Lowest level of a polyomino of 14 squares with free and attractive walls

· A B · ·
· C D E F
G H I J ·
K L M · ·
· N · · ·

In the union of these 14 unit squares, a particle has the energy ∫|∇ψ|² + ∮αψ², so that ∂ψ/∂n + αψ = 0 on the boundary. Here α = −1 along the top of G and the bottom of M; and α = 0 (free, or Neumann) on every other wall. Bound the lowest eigenvalue λ, in the continuum. Which shared edges matter most to the lower bound?

Bounds are rounded outwards (lower ones down, upper ones up). Gaps and losses come from the printed bounds.

A constant ψ gives λ ≤ (−1×2)/14 = −1/7. Along a straight run of squares, the energy per unit probability is at least the lowest level of an interval with the same length and end coefficients.

direction | runs | length | α at the ends | level ≥
along x | AB | 2 | 0, 0 | 0
along x | CDEF, GHIJ | 4 | 0, 0 | 0
along x | KLM | 3 | 0, 0 | 0
along x | N | 1 | 0, 0 | 0
along y | ACHLN | 5 | 0, 0 | 0
along y | BDIM | 4 | −1, 0 | −1.002
along y | EJ | 2 | 0, 0 | 0
along y | F | 1 | 0, 0 | 0
along y | GK | 2 | −1, 0 | −1.067

No square's two runs are cheaper than G's, so slicing gives λ ≥ −1.067.

From above, try a piecewise bilinear ψ with these corner values:

 ·  3  3  3  ·  ·
 ·  4  4  3  3  3
18  9  5  4  3  2
 8  8  7  6  4  ·
 7  7 10 17  ·  ·
 ·  7  7  ·  ·  ·

Summed over A to N, ∫|∇ψ|² = (6 + 4 + 94 + 12 + 4 + 4 + 384 + 48 + 30 + 28 + 6 + 28 + 412 + 36)/6 = 548/3 and ∫ψ² = (444 + 382 + 1132 + 582 + 382 + 274 + 4332 + 1914 + 1104 + 664 + 2028 + 2314 + 3790 + 2178)/36 = 5380/9. The integral of ψ² is 1126/3 where α = −1. So λ ≤ −867/2690 ≤ −0.3223.

Hersch's method gives each shared edge its own number p, and adds p∫ψ² over that edge to the energy on one side and −p∫ψ² on the other, which changes nothing in total. Each square then separates into intervals with these Robin coefficients at their ends (α at walls), and λ is at least the lowest square's level. The table gives each interval's two coefficients and its ground state, with rounded constants and coordinates measured within the square, and adds up the exact levels, each rounded down.

square | x ends: ground state | y ends: ground state | level ≥
A | (0, 0.11): cos(0.326x) | (−0.51, 0): cosh(0.781(1−y)) | 0.106 − 0.610 = −0.504
B | (−0.11, 0): cosh(0.338(1−x)) | (−0.35, 0): cosh(0.628(1−y)) | −0.115 − 0.395 = −0.510
C | (0, 0.41): cos(0.600x) | (−0.85, 0.51): cosh(0.931(1−y) + 0.62) | 0.359 − 0.867 = −0.508
D | (−0.41, 0.23): cosh(0.540(1−x) + 0.46) | (−0.41, 0.35): cosh(0.456(1−y) + 1.0) | −0.292 − 0.208 = −0.500
E | (−0.23, 0.43): cos(0.308x + 0.64) | (−0.5, 0): cosh(0.772(1−y)) | 0.094 − 0.596 = −0.502
F | (−0.43, 0): cosh(0.707(1−x)) | (0, 0): 1 | −0.500
G | (0, 0.87): cos(0.817x) | (0.51, −1): cosh(1.09y + 0.51) | 0.667 − 1.179 = −0.512
H | (−0.87, 0.12): cosh(1.06(1−x) + 0.11) | (−0.03, 0.85): cos(0.786y + 0.038) | −1.115 + 0.618 = −0.497
I | (−0.12, 0.72): cos(0.653x + 0.18) | (−0.86, 0.41): cosh(0.967(1−y) + 0.45) | 0.425 − 0.935 = −0.510
J | (−0.72, 0): cosh(0.965(1−x)) | (0, 0.5): cos(0.653y) | −0.931 + 0.426 = −0.505
K | (0, 0.11): cos(0.326x) | (0, −0.51): cosh(0.781y) | 0.106 − 0.610 = −0.504
L | (−0.11, −0.66): cosh(0.959x − 0.12) | (0.43, 0.03): cos(0.639y − 0.59) | −0.921 + 0.408 = −0.513
M | (0.66, 0): cos(0.733(1−x)) | (−1, 0.86): cosh(1.02(1−y) + 1.2) | 0.537 − 1.046 = −0.509
N | (0, 0): 1 | (0, −0.43): cosh(0.707y) | −0.500

Hence λ ≥ −0.513, set by L. Subdividing tightens this. Each row below uses the optimal p on its grid for the lower bound, and Rayleigh–Ritz with piecewise biquadratic functions for the upper one. Graded parts grow as 1:3:5:… from both ends.

parts per side | numbers p | functions | lower | upper | gap/(−upper) | time
1 | 18 | 77 | −0.508 | −0.409 | 24% | 8 ms
2 equal | 92 | 265 | −0.457 | −0.419 | 9.1% | 20 ms
4 graded | 408 | 977 | −0.436 | −0.424 | 2.8% | 50 ms
8 graded | 1712 | 3745 | −0.4286 | −0.4257 | 0.68% | 0.3 s
16 graded | 7008 | 14657 | −0.42659 | −0.42585 | 0.17% | 0.8 s

The undivided squares give −0.5073 with optimal p. Here one edge at a time is held at p = 0, a plain Neumann cut, and the others are re-optimized.

edge | size of its best p | λ ≥ | loss
G–H | 0.88 | −0.9377 | 0.4304
L–M | 0.66 | −0.8322 | 0.3249
I–M | 0.86 | −0.6289 | 0.1216
G–K | 0.51 | −0.5831 | 0.0758
C–H | 0.85 | −0.5676 | 0.0603
L–N | 0.44 | −0.5532 | 0.0459
I–J | 0.72 | −0.5289 | 0.0216
A–C | 0.51 | −0.5131 | 0.0058
E–J | 0.50 | −0.5120 | 0.0047
D–I | 0.42 | −0.5119 | 0.0046
C–D | 0.41 | −0.5117 | 0.0044
E–F | 0.44 | −0.5106 | 0.0033
B–D | 0.35 | −0.5093 | 0.0020
K–L | 0.10 | −0.5090 | 0.0017

No other edge costs more than the last row.